The Hartree–Fock weight in H₂BCH₂, from energy moments

H₂BCH₂ has the twofold axis z pointing from B to C, and its two ends twisted by τ from the planar (yz) form. It has B–H = 1.21 Å, B–C = 1.53 Å, C–H′ = 1.10 Å, ∠HBC = 120°, ∠H′CB = 123° and τ = 0°. Ĥ is the Coulomb Hamiltonian of 9 electrons (6 more are frozen) in 9 orbitals: 4a₁² 1b₂² 5a₁² 2b₂² 1b₁¹ of Hartree–Fock (ROHF) in cc-pVDZ, and the lowest 4 of the 6 virtual combinations closest to the STO-3G space. Its rounded integrals define a finite-basis problem, not the continuum one. Energies are in mEh, with totals counted from E(ROHF) = −64.826 Eh. The spin-averaged Fock levels are 4a₁ −668 (36% on B), 1b₂ −589 (45% on C), 5a₁ −501, 2b₂ −461 (49% on H), 1b₁ −159 (82% on C), 2b₁ 292 (82% on B), 3b₂ 568 (34% on H′), 6a₁ 596 and 7a₁ 641 (50% on B). Percentages are uncertified weights of orbitals on sets of like atoms and, below, of vectors in excitations i → a of the ROHF determinant (only the largest are listed).

ψ is the lowest of 2168 ²B₁ states (in C₂v), with energy E₀. Bound w = |⟨Φ|ψ⟩|², for the ROHF determinant Φ, from its Lanczos coefficients a_k (diagonal) and b_k, which encode its energy moments, and a sharp floor under the second level. Bounds are rounded outwards. Widths are taken from the printed bounds; other table entries, intermediate steps and diagnostics use unrounded values.

As exceptions, (V/D)², the share of the variance and the share of the slack come from the printed numbers.

The second ²B₁ level (96% 1b₁ → 2b₁), rounded down, is β = 312. A verified Cholesky factorization of Ĥ − β plus a rank-one term proves that only ψ lies below it (this step needs the whole matrix, and is not timed below). So w is Φ's whole weight below 312. These are the heaviest excitations in ψ, each with the norm V and mean energy D of its part of ĤΦ, and the first-order weight (V/D)² (all uncertified):
excitation | coupling V | energy D | (V/D)² | weight in ψ
2b₂² → 7a₁² | 60 | 1540 | 0.0015 | 0.0015
1b₂² → 3b₂² | 70 | 1718 | 0.0017 | 0.0015
4a₁ 1b₂ → 3b₂ 6a₁ | 61 | 1840 | 0.0011 | 0.0013
4a₁ 2b₂ → 3b₂ 7a₁ | 58 | 1780 | 0.0011 | 0.0013
4a₁² → 2b₁² | 45 | 1305 | 0.0012 | 0.0011

Their V² make up 38% of the variance, b₁² = 216.46². With a₁ = 0, Cantelli's inequality gives w ≥ 312²/(312² + 216.46²) ≈ 0.675. Next, a₂ = 1637.12, so the Ritz values are 818.56 ∓ √(818.56² + 216.46²) = −28.14 and 1665.26. As E₀ is below the first, averaging (Ĥ − 1665.26)² in Φ gives w ≤ (216.46² + 1665.26²)/1693.40² ≈ 0.984 (Gauss). For the other side, the pivots of the Lanczos matrix minus β start from d₁ = −312, with d₂ = 1637.12 − 312 + 216.46²/312 = 1475.3. Closing the chain with a* = β + b₂²/d₂ = 312 + 365.25²/1475.3 = 402.4 makes β an eigenvalue, with the levels −34.3, 312 and 1761.8 (Gauss–Radau) and the lowest eigenvector (1, −0.1585, 0.1325). No spectrum with these moments has less weight below β (Chebyshev–Markov–Stieltjes), so w ≥ 1/(1 + 0.1585² + 0.1325²) ≈ 0.959.

Repeating this for 8 steps (36 ms to find a_k and b_k), the lowest levels also enclose E₀ (Lehmann, Ritz). The last column uses the uncertified w = 0.98101:
k | a_k | b_k | d_k | a* | E₀ ≥ | E₀ ≤ | w ≥ | w ≤ | width/(1 − w)
1 | 0 | 216 | −312 | 162 | −150.2 | 0 | 0.675 | 1 | 17
2 | 1637 | 365 | 1475 | 402 | −34.4 | −28.1 | 0.959 | 0.984 | 1.3
3 | 2373 | 993 | 1970 | 812 | −30.06 | −29.09 | 0.9772 | 0.9819 | 0.25
4 | 2340 | 1013 | 1528 | 984 | −29.53 | −29.29 | 0.9799 | 0.9814 | 0.079
5 | 2945 | 1466 | 1961 | 1407 | −29.414 | −29.342 | 0.98065 | 0.98114 | 0.026
6 | 3358 | 1253 | 1950 | 1117 | −29.378 | −29.358 | 0.98091 | 0.98107 | 0.0084
7 | 3002 | 1424 | 1885 | 1387 | −29.3687 | −29.3626 | 0.980983 | 0.981038 | 0.0029
8 | 2913 | 1498 | 1526 | 1784 | −29.3667 | −29.3642 | 0.981001 | 0.981026 | 0.0013

At k = 3, 81% of the slack is in the lower bound, whose spectrum puts 0.0059 at 312. The true second level has 9.5×10⁻⁵, and the heaviest excited levels have 0.0013 at 1418 (12% 1b₂ 2b₂ → 6a₁ 7a₁), 0.00075 at 1442 (7.8% 4a₁ 1b₁ → 2b₁ 7a₁) and 0.00068 at 1575 (7.2% 4a₁ 1b₂ 5a₁ → 1b₁ 2b₁ 3b₂), uncertified. Lowering β to 141 or 39 would leave w ≥ 0.966 or 0.906. Knowing E₀ = −29.37 would give Eckart's w ≥ 312/341.37 ≈ 0.913, and Gordon's w ≤ 1/(1 + (29.37/216.46)²) ≈ 0.982, and then [0.9784, 0.9813] at k = 2, [0.98050, 0.98108] at k = 3 and [0.98089, 0.98104] at k = 4.

Varying B–C, with new orbitals each time:
B–C | b₁ | a₂ | b₂ | β | w ≥ (Cantelli) | w at k = 2 | w later | heaviest excitation
1.30 Å | 235 | 1618 | 374 | 377 | 0.719 | [0.958, 0.981] | [0.9746, 0.9784] at k = 3 | 0.22% 5a₁ 2b₂ → 3b₂ 7a₁
1.53 Å | 216 | 1637 | 365 | 312 | 0.675 | [0.959, 0.984] | [0.9772, 0.9819] at k = 3 | 0.15% 2b₂² → 7a₁²
1.80 Å | 221 | 1594 | 463 | 231 | 0.521 | [0.917, 0.982] | [0.9727, 0.9758] at k = 5 | 0.46% 5a₁ 1b₁ → 2b₁ 6a₁
2.10 Å | 241 | 1449 | 540 | 165 | 0.319 | [0.809, 0.975] | [0.9527, 0.9565] at k = 7 | 1.6% 5a₁² → 6a₁²
2.40 Å | 255 | 1357 | 592 | 116 | 0.171 | [0.660, 0.969] | [0.9212, 0.9253] at k = 9 | 3.6% 5a₁² → 6a₁²